Barta's rule for the spin-1/2 XXZ model on a graph of seven sites and ten bonds

The bonds ⟨ij⟩ are 1–2, 1–3, 2–3, 3–4, 3–5, 3–6, 3–7, 4–7, 5–6, 6–7. H = Σ J [SᵢˣSⱼˣ + SᵢʸSⱼʸ + Δ SᵢᶻSⱼᶻ], in the sector whose total Sᶻ is N below its maximum. Does Barta's rule, that E₀ ≥ min Hψ/ψ for positive ψ, apply to the lowest level E₀ of the sector named? Enclose that level.
  (a) N = 3; J = 4; Δ = 2; even under the site swap (1 2)(4 5)(6 7) and odd under the site swap (4 5)(6 7)
  (b) N = 3; J = 4 on 4–7, 5–6 and 8 elsewhere; Δ = 1; even under the site swap (1 2)(4 5)(6 7) and odd under the site swap (4 5)(6 7)
  (c) N = 3; J = 4 on 3–4, 3–5, 4–7, 5–6 and 8 elsewhere; Δ = 1; even under the site swap (1 2)(4 5)(6 7) and odd under the site swap (4 5)(6 7)

Bounds are rounded outwards (lower ones down, upper ones up). Percentages come from the rounded numbers as printed.

(a) The amplitudes (with their weights) are ψ₁ on ↓↑↓↓↑↑↑ (4), ψ₂ on ↓↑↓↑↑↓↑ (4), ψ₃ on ↓↑↑↓↑↓↑ (4), ψ₄ on ↓↑↑↓↑↑↓ (4). Configurations unrelated to these vanish in this sector. The weight w counts the configurations that share an amplitude, up to a sign. H is symmetric for the squared norm Σ wψ², and ⟨H⟩ = Σ wψ(Hψ)/Σ wψ². Now
  (Hψ)₁ = −6ψ₁ − 2ψ₂ + 2ψ₃ + 2ψ₄
  (Hψ)₂ = −2ψ₁ − 12ψ₂ + 2ψ₃ − 2ψ₄
  (Hψ)₃ = 2ψ₁ + 2ψ₂ − 10ψ₃ + 2ψ₄
  (Hψ)₄ = 2ψ₁ − 2ψ₂ + 2ψ₃ − 2ψ₄
The rule needs every off-diagonal element of H to be negative or zero. Around ψ₂ → ψ₁ → ψ₄ → ψ₂ the elements are −2, 2, −2. An odd number are positive, and changing the signs of amplitudes keeps the elements' product. So they cannot all be made negative, and the rule does not apply.

For an upper bound, ψ = (3, 9, −6, 2) has Hψ = (−44, −130, 88, −28) and ⟨H⟩ = (−528 − 4680 − 2112 − 224)/(36 + 324 + 144 + 16) = −943/65 ≤ −14.5076. Yet (1, 1, 3, 1) goes to (0, −10, −24, 4), from which the rule would give the false E₀ ≥ −10.

Making every off-diagonal element negative can only lower E₀, as replacing ψ by |ψ| shows, and then the rule holds. That matrix maps (5, 11, 8, 4) to (−76, −166, −120, −56), so E₀ ≥ −76/5 = −15.2. Completing squares keeps the signs:
  ⟨ψ|H + 44/3|ψ⟩ = (2/3)(−3ψ₁ + 4ψ₂ + 3ψ₃ − 3ψ₄)² + (2/57)(21ψ₁ + 19ψ₃ + 21ψ₄)² + (128/741)(−6ψ₁ + 13ψ₄)² + (272/39)ψ₁² ≥ 0,
so E₀ ≥ −44/3.

Hence −14.6667 ≤ E₀ ≤ −14.5076, a gap of 2.4% of the trial energy's depth below the best unsymmetrized configuration (at −8). Numerically (uncertified) E₀ ≈ −14.5103, so the lower bound has 98% of the slack.

(b) Now
  (Hψ)₁ = −8ψ₁ − 2ψ₂ + 4ψ₃ + 4ψ₄
  (Hψ)₂ = −2ψ₁ − 16ψ₂ + 4ψ₃ − 4ψ₄
  (Hψ)₃ = 4ψ₁ + 4ψ₂ − 10ψ₃ + 4ψ₄
  (Hψ)₄ = 4ψ₁ − 4ψ₂ + 4ψ₃ − 6ψ₄
Around ψ₂ → ψ₁ → ψ₄ → ψ₂ the elements are −2, 4, −4, so again the rule does not apply.

For an upper bound, ψ = (1, 5, −3, 2) has Hψ = (−22, −102, 62, −40) and ⟨H⟩ = (−88 − 2040 − 744 − 320)/(4 + 100 + 36 + 16) = −266/13 ≤ −20.4615. Yet (1, 1, 3, 1) goes to (6, −10, −18, 6), from which the rule would give the false E₀ ≥ −10.

With its off-diagonal elements made negative, H maps (4, 7, 5, 4) to (−82, −156, −110, −88), so E₀ ≥ −156/7 ≥ −22.2858. Better,
  ⟨ψ|H + 62/3|ψ⟩ = (8/21)(−3ψ₁ + 7ψ₂ + 6ψ₃ − 6ψ₄)² + (32/651)(31ψ₁ + 15ψ₃ + 6ψ₄)² + (2/1209)(104ψ₃ + 147ψ₄)² + (290/39)ψ₄² ≥ 0,
so E₀ ≥ −62/3.

Hence −20.6667 ≤ E₀ ≤ −20.4615, a gap of 1.6% of the trial energy's depth below the best unsymmetrized configuration (at −8). Numerically E₀ ≈ −20.4721, so the lower bound has 95% of the slack.

(c) Now
  (Hψ)₁ = −8ψ₁ − 2ψ₂ + 4ψ₃ + 4ψ₄
  (Hψ)₂ = −2ψ₁ − 14ψ₂ + 2ψ₃ − 2ψ₄
  (Hψ)₃ = 4ψ₁ + 2ψ₂ − 10ψ₃ + 4ψ₄
  (Hψ)₄ = 4ψ₁ − 2ψ₂ + 4ψ₃ − 6ψ₄
Around ψ₂ → ψ₁ → ψ₄ → ψ₂ the elements are −2, 4, −2, so again the rule does not apply.

For an upper bound, ψ = (3, 7, −5, 2) has Hψ = (−50, −118, 84, −34) and ⟨H⟩ = (−600 − 3304 − 1680 − 272)/(36 + 196 + 100 + 16) = −488/29 ≤ −16.8275. Yet (1, 1, 3, 1) goes to (6, −12, −20, 8), from which the rule would give the false E₀ ≥ −12.

With its off-diagonal elements made negative, H maps (8, 10, 9, 7) to (−148, −188, −170, −130), so E₀ ≥ −170/9 ≥ −18.8889. Better,
  ⟨ψ|H + 17|ψ⟩ = (4/3)(−2ψ₁ + 3ψ₂ + 2ψ₃ − 2ψ₄)² + (4/51)(16ψ₁ + 17ψ₃ + 16ψ₄)² + (20/153)(9ψ₁ − 8ψ₄)² + (92/9)ψ₄² ≥ 0,
so E₀ ≥ −17.

Hence −17 ≤ E₀ ≤ −16.8275, a gap of 1.6% of the trial energy's depth below the best unsymmetrized configuration (at −6). Numerically E₀ ≈ −16.8284, so the lower bound has over 99% of the slack.